Effective mass along ∇x from the ground state's density, in a hexagonal lattice with plane group p6mm

In the infinite continuum, H = −∇² + (∇²√ρ)/√ρ has ground state √ρ, where

ρ = 1 − 0.1 C₁ − 0.2 C₂
C₁ = cos x + cos y + cos(x − y)
C₂ = cos(2x − y) + cos(x − 2y) + cos(x + y)

The coordinates are the phases of the reciprocal basis vectors, in which ∇² = ∂x² + ∂x∂y + ∂y². For small k along ∇x the lowest band is φ|k|². Bound φ = m/m*, which is also a mean-field condensate's superfluid fraction at this density.

Bounds are rounded outwards (lower ones down, upper ones up). Percentages come from the printed numbers.

For periodic u, the state √ρ exp(iκ(x + u)) has energy κ²J, where J = ⟨ρ|∇(x + u)|²⟩ is a mean over the cell. The best u is exact to order κ², so φ = min J. Subdivision and a term-by-term estimate prove 0.1 ≤ ρ ≤ 1.33, so φ ≥ 0.1. By Cauchy–Schwarz, any conserved current also gives a lower bound. A uniform one gives φ ≥ 1/⟨1/ρ⟩ ≥ 0.84. At fixed x, ρ averages to 1 − 0.1 cos x, so the best u(x) gives the harmonic mean of that, φ ≤ 0.995.

Any u has a residual r = ∇·ρ∇(x + u), and correcting it would lower J by exactly ⟨r (−∇·ρ∇)⁻¹ r⟩. Replacing ρ there by its extremes puts the minimum between J − R/0.1 and J − R/1.33, where R = ⟨r (−∇²)⁻¹ r⟩. These eleven waves are needed, with −∇²f = tf:

wave | t | mean square
f₁ = sin x | 1 | 1/2
f₂ = sin y + sin(x − y) | 1 | 1
f₃ = sin(2x − y) + sin(x + y) | 3 | 1
f₄ = sin 2x | 4 | 1/2
f₅ = sin 2y + sin(2x − 2y) | 4 | 1
f₆ = sin(3x − y) + sin(2x + y) | 7 | 1
f₇ = sin(3x − 2y) + sin(x + 2y) | 7 | 1
f₈ = sin(2x − 3y) − sin(x − 3y) | 7 | 1
f₉ = sin 3x | 9 | 1/2
f₁₀ = sin 3y + sin(3x − 3y) | 9 | 1
f₁₁ = sin(4x − 2y) + sin(2x + 2y) | 12 | 1

∇x·∇C₁ = −f₁ − 0.5 f₂ and ∇x·∇C₂ = −1.5 f₃. So u = 0 has r = 0.1 f₁ + 0.05 f₂ + 0.3 f₃ and R = 0.1²×(1/2)/1 + 0.05²×1/1 + 0.3²×1/3 ≈ 0.03750, giving 0.625 ≤ φ ≤ 0.972, which gains nothing from below. Next vary u in f₁, f₂ and f₃.

−∇·(C₁∇f₁) = (1/4) f₂ + (3/4) f₃ + f₄
−∇·(C₂∇f₁) = (1/4) f₂ + (1/2) f₅ + (5/4) f₆
−∇·(C₁∇f₂) = (1/2) f₁ − (1/4) f₂ + (3/4) f₃ + f₅
−∇·(C₂∇f₂) = (1/2) f₁ − (1/4) f₂ + f₄ − (1/2) f₅ + (5/4) f₇ + (5/4) f₈
−∇·(C₁∇f₃) = (3/2) f₁ + (3/4) f₂ + 3 f₄ + (3/2) f₅ + (9/4) f₆ + (9/4) f₇
−∇·(C₂∇f₃) = (3/4) f₃ + (9/2) f₉ + (9/4) f₁₀ + 3 f₁₁

With coefficients c₁, c₂ and c₃, J = 1 − 0.1 c₁ − 0.1 c₂ − 0.6 c₃ + 0.5 c₁² − 0.15 c₁c₂ − 0.15 c₁c₃ + 1.075 c₂² − 0.15 c₂c₃ + 2.85 c₃². Near its minimum, u = 0.13 f₁ + 0.06 f₂ + 0.11 f₃ has J ≈ 0.9575 and
r = −0.0045 f₁ + 0.0035 f₂ + 0.00075 f₃ + 0.058 f₄ + 0.0295 f₅ + 0.05725 f₆ + 0.03975 f₇ + 0.015 f₈ + 0.099 f₉ + 0.0495 f₁₀ + 0.066 f₁₁.
Then R ≈ 0.00257 (its largest parts being 21% from f₉, 18% from f₆ and 16% from f₄), so 0.931 ≤ φ ≤ 0.956. The best u has the symmetry of ∇x·∇ρ, and all such waves up to a cutoff give:

symmetrized waves in u | J ≤ | φ ≥ | φ ≤ | width/(1 − φ) | time
3 with t ≤ 3 | 0.958 | 0.932 | 0.956 | 51% | 3 ms
8 with t ≤ 7 | 0.956 | 0.938 | 0.955 | 36% | 0.9 ms
19 with t ≤ 19 | 0.9533 | 0.9511 | 0.9531 | 4.2% | 0.8 ms
42 with t ≤ 43 | 0.95282 | 0.95264 | 0.95281 | 0.36% | 4 ms
94 with t ≤ 100 | 0.9527762 | 0.9527683 | 0.9527757 | 0.016% | 3 ms
207 with t ≤ 223 | 0.95277429 | 0.95277419 | 0.95277428 | 0.00019% | 5 ms

So 1.04956653 ≤ m*/m ≤ 1.04956664. Second order in ρ − 1 gives 1 − 0.03750, which is provably too high, by about 21% of 1 − φ.

Changing the modulation gives:

ρ | second order | certified φ
1 − 0.05 C₁ − 0.1 C₂ | 0.9906 | [0.9898, 0.9899]
1 + 0.05 C₁ + 0.1 C₂ | 0.9906 | [0.9910, 0.9911]
1 − 0.2 C₂ | 0.9700 | [0.9670, 0.9671]
1 − 0.1 C₁ | 0.9925 | [0.9922, 0.9923]